The curvature of the energy in N for atoms coupled to cavities on a wheel with seven spokes

The bonds ⟨ij⟩ are 1–2, 1–7, 1–8, 2–3, 2–8, 3–4, 3–8, 4–5, 4–8, 5–6, 5–8, 6–7, 6–8, 7–8. N bosonic excitations hop by −Σ t(bᵢ†bⱼ + bⱼ†bᵢ). On sites 1, 2, 3, 4, 5, 6 and 7 a two-level atom holds at most one, at energy δ, and elsewhere a cavity holds any number, at energy 0. With E(N) the lowest eigenvalue, is G = E(N + 1) + E(N − 1) − 2E(N) positive?
  (a) N = 2; t = 1; δ = −1
  (b) N = 2; t = 1; δ = −6

Bounds are rounded outwards (lower ones down, upper ones up). Percentages come from the rounded numbers as printed.

(a) Take N = 1. Use the symmetric wavefunction ψ of the N positions, labelled by the sites' occupations. A hop from a site with n bosons then carries a factor n. No off-diagonal element is positive, so by Perron–Frobenius some ground state is nonnegative and has every symmetry. Up to the site permutations (1 2 3 4 5 6 7) and (1 2)(3 7)(4 6), the amplitudes (with their weights) are ψ₁ on 10000000 (7), ψ₂ on 00000001 (1). The weight w counts the configurations that share an amplitude, times N!/Π nᵢ!. H is symmetric for the squared norm Σ wψ², and ⟨H⟩ = Σ wψ(Hψ)/Σ wψ². On the amplitudes, H acts as
  (Hψ)₁ = −3ψ₁ − ψ₂
  (Hψ)₂ = −7ψ₁
For any positive ψ, the lowest level is a weighted average of the entry-by-entry ratios Hψ/ψ, as the overlap of ψ with that nonnegative ground state shows. So the least ratio is a lower bound (Barta), while ⟨H⟩ is an upper bound. ψ = (24, 37) gives Hψ = (−109, −168), with ratios of about −4.54, −4.54. The least gives E(1) ≥ −109/24 ≥ −4.5417, and ⟨H⟩ = (−18312 − 6216)/(4032 + 1369) ≤ −4.5413.

Take N = 2. The amplitudes (with their weights) are ψ₁ on 11000000 (14), ψ₂ on 10100000 (14), ψ₃ on 10010000 (14), ψ₄ on 10000001 (14), ψ₅ on 00000002 (1). Now
  (Hψ)₁ = −2ψ₁ − 2ψ₂ − 2ψ₄
  (Hψ)₂ = −2ψ₁ − 2ψ₂ − 2ψ₃ − 2ψ₄
  (Hψ)₃ = −2ψ₂ − 4ψ₃ − 2ψ₄
  (Hψ)₄ = −2ψ₁ − 2ψ₂ − 2ψ₃ − 3ψ₄ − ψ₅
  (Hψ)₅ = −14ψ₄
ψ = (12, 16, 17, 23, 38) gives Hψ = (−102, −136, −146, −197, −322), with ratios of about −8.5, −8.5, −8.59, −8.57, −8.47. The least gives E(2) ≥ −146/17 ≥ −8.5883, and ⟨H⟩ = (−17136 − 30464 − 34748 − 63434 − 12236)/(2016 + 3584 + 4046 + 7406 + 1444) ≤ −8.5433.

Take N = 3. The amplitudes (with their weights) are ψ₁ on 11100000 (42), ψ₂ on 11010000 (84), ψ₃ on 11001000 (42), ψ₄ on 11000001 (42), ψ₅ on 10101000 (42), ψ₆ on 10100001 (42), ψ₇ on 10010001 (42), ψ₈ on 10000002 (21), ψ₉ on 00000003 (1). Now
  (Hψ)₁ = −3ψ₁ − 2ψ₂ − 2ψ₄ − ψ₆
  (Hψ)₂ = −ψ₁ − 4ψ₂ − ψ₃ − ψ₄ − ψ₅ − ψ₆ − ψ₇
  (Hψ)₃ = −2ψ₂ − 3ψ₃ − ψ₄ − 2ψ₅ − 2ψ₇
  (Hψ)₄ = −2ψ₁ − 2ψ₂ − ψ₃ − 2ψ₄ − 2ψ₆ − 2ψ₈
  (Hψ)₅ = −2ψ₂ − 2ψ₃ − 5ψ₅ − 2ψ₆ − ψ₇
  (Hψ)₆ = −ψ₁ − 2ψ₂ − 2ψ₄ − 2ψ₅ − 2ψ₆ − 2ψ₇ − 2ψ₈
  (Hψ)₇ = −2ψ₂ − 2ψ₃ − ψ₅ − 2ψ₆ − 4ψ₇ − 2ψ₈
  (Hψ)₈ = −4ψ₄ − 4ψ₆ − 4ψ₇ − 3ψ₈ − ψ₉
  (Hψ)₉ = −21ψ₈
ψ = (6, 9, 9, 11, 11, 14, 15, 22, 38) gives Hψ = (−72, −102, −108, −133, −134, −170, −179, −264, −462), with ratios of about −12, −11.33, −12, −12.09, −12.18, −12.14, −11.93, −12, −12.16. The least gives E(3) ≥ −134/11 ≥ −12.1819, and ⟨H⟩ = (−18144 − 77112 − 40824 − 61446 − 61908 − 99960 − 112770 − 121968 − 17556)/(1512 + 6804 + 3402 + 5082 + 5082 + 8232 + 9450 + 10164 + 1444) ≤ −11.9535.

Hence G ≥ −12.1819 − 4.5417 − 2·(−8.5433) = 0.363 and G ≤ −11.9535 − 4.5413 − 2·(−8.5883) = 0.6818, a range of 54% of the uncertified numerical value 0.585. So G > 0, and at any chemical potential μ strictly between −4.0016 and −3.6386, E − μN is lower at N = 2 than at 1 or 3.

(b) Take N = 1. Up to the site permutations (1 2 3 4 5 6 7) and (1 2)(3 7)(4 6), the amplitudes (with their weights) are ψ₁ on 10000000 (7), ψ₂ on 00000001 (1). Now
  (Hψ)₁ = −8ψ₁ − ψ₂
  (Hψ)₂ = −7ψ₁
ψ = (5, 4) gives Hψ = (−44, −35), with ratios −8.8, −8.75. The least gives E(1) ≥ −44/5 = −8.8, and ⟨H⟩ = (−1540 − 140)/(175 + 16) = −1680/191 ≤ −8.7958.

Take N = 2. The amplitudes (with their weights) are ψ₁ on 11000000 (14), ψ₂ on 10100000 (14), ψ₃ on 10010000 (14), ψ₄ on 10000001 (14), ψ₅ on 00000002 (1). Now
  (Hψ)₁ = −12ψ₁ − 2ψ₂ − 2ψ₄
  (Hψ)₂ = −2ψ₁ − 12ψ₂ − 2ψ₃ − 2ψ₄
  (Hψ)₃ = −2ψ₂ − 14ψ₃ − 2ψ₄
  (Hψ)₄ = −2ψ₁ − 2ψ₂ − 2ψ₃ − 8ψ₄ − ψ₅
  (Hψ)₅ = −14ψ₄
ψ = (24, 35, 39, 24, 20) gives Hψ = (−406, −594, −664, −408, −336), with ratios of about −16.92, −16.97, −17.03, −17, −16.8. The least gives E(2) ≥ −664/39 ≥ −17.0257, and ⟨H⟩ = (−136416 − 291060 − 362544 − 137088 − 6720)/(8064 + 17150 + 21294 + 8064 + 400) ≤ −16.9873.

Take N = 3. The amplitudes (with their weights) are ψ₁ on 11100000 (42), ψ₂ on 11010000 (84), ψ₃ on 11001000 (42), ψ₄ on 11000001 (42), ψ₅ on 10101000 (42), ψ₆ on 10100001 (42), ψ₇ on 10010001 (42), ψ₈ on 10000002 (21), ψ₉ on 00000003 (1). Now
  (Hψ)₁ = −18ψ₁ − 2ψ₂ − 2ψ₄ − ψ₆
  (Hψ)₂ = −ψ₁ − 19ψ₂ − ψ₃ − ψ₄ − ψ₅ − ψ₆ − ψ₇
  (Hψ)₃ = −2ψ₂ − 18ψ₃ − ψ₄ − 2ψ₅ − 2ψ₇
  (Hψ)₄ = −2ψ₁ − 2ψ₂ − ψ₃ − 12ψ₄ − 2ψ₆ − 2ψ₈
  (Hψ)₅ = −2ψ₂ − 2ψ₃ − 20ψ₅ − 2ψ₆ − ψ₇
  (Hψ)₆ = −ψ₁ − 2ψ₂ − 2ψ₄ − 2ψ₅ − 12ψ₆ − 2ψ₇ − 2ψ₈
  (Hψ)₇ = −2ψ₂ − 2ψ₃ − ψ₅ − 2ψ₆ − 14ψ₇ − 2ψ₈
  (Hψ)₈ = −4ψ₄ − 4ψ₆ − 4ψ₇ − 8ψ₈ − ψ₉
  (Hψ)₉ = −21ψ₈
ψ = (16, 26, 29, 15, 39, 20, 21, 15, 13) gives Hψ = (−390, −634, −709, −363, −951, −488, −513, −357, −315), with ratios of about −24.375, −24.38, −24.45, −24.2, −24.38, −24.4, −24.43, −23.8, −24.23. The least gives E(3) ≥ −709/29 ≥ −24.4483, and ⟨H⟩ = (−262080 − 1384656 − 863562 − 228690 − 1557738 − 409920 − 452466 − 112455 − 4095)/(10752 + 56784 + 35322 + 9450 + 63882 + 16800 + 18522 + 4725 + 169) ≤ −24.3785.

Hence G ≥ −24.4483 − 8.8 − 2·(−16.9873) = 0.7263 and G ≤ −24.3785 − 8.7958 − 2·(−17.0257) = 0.8771, a range of 19% of the numerical value 0.800. So G > 0, and at any chemical potential μ strictly between −8.1873 and −7.461, E − μN is lower at N = 2 than at 1 or 3.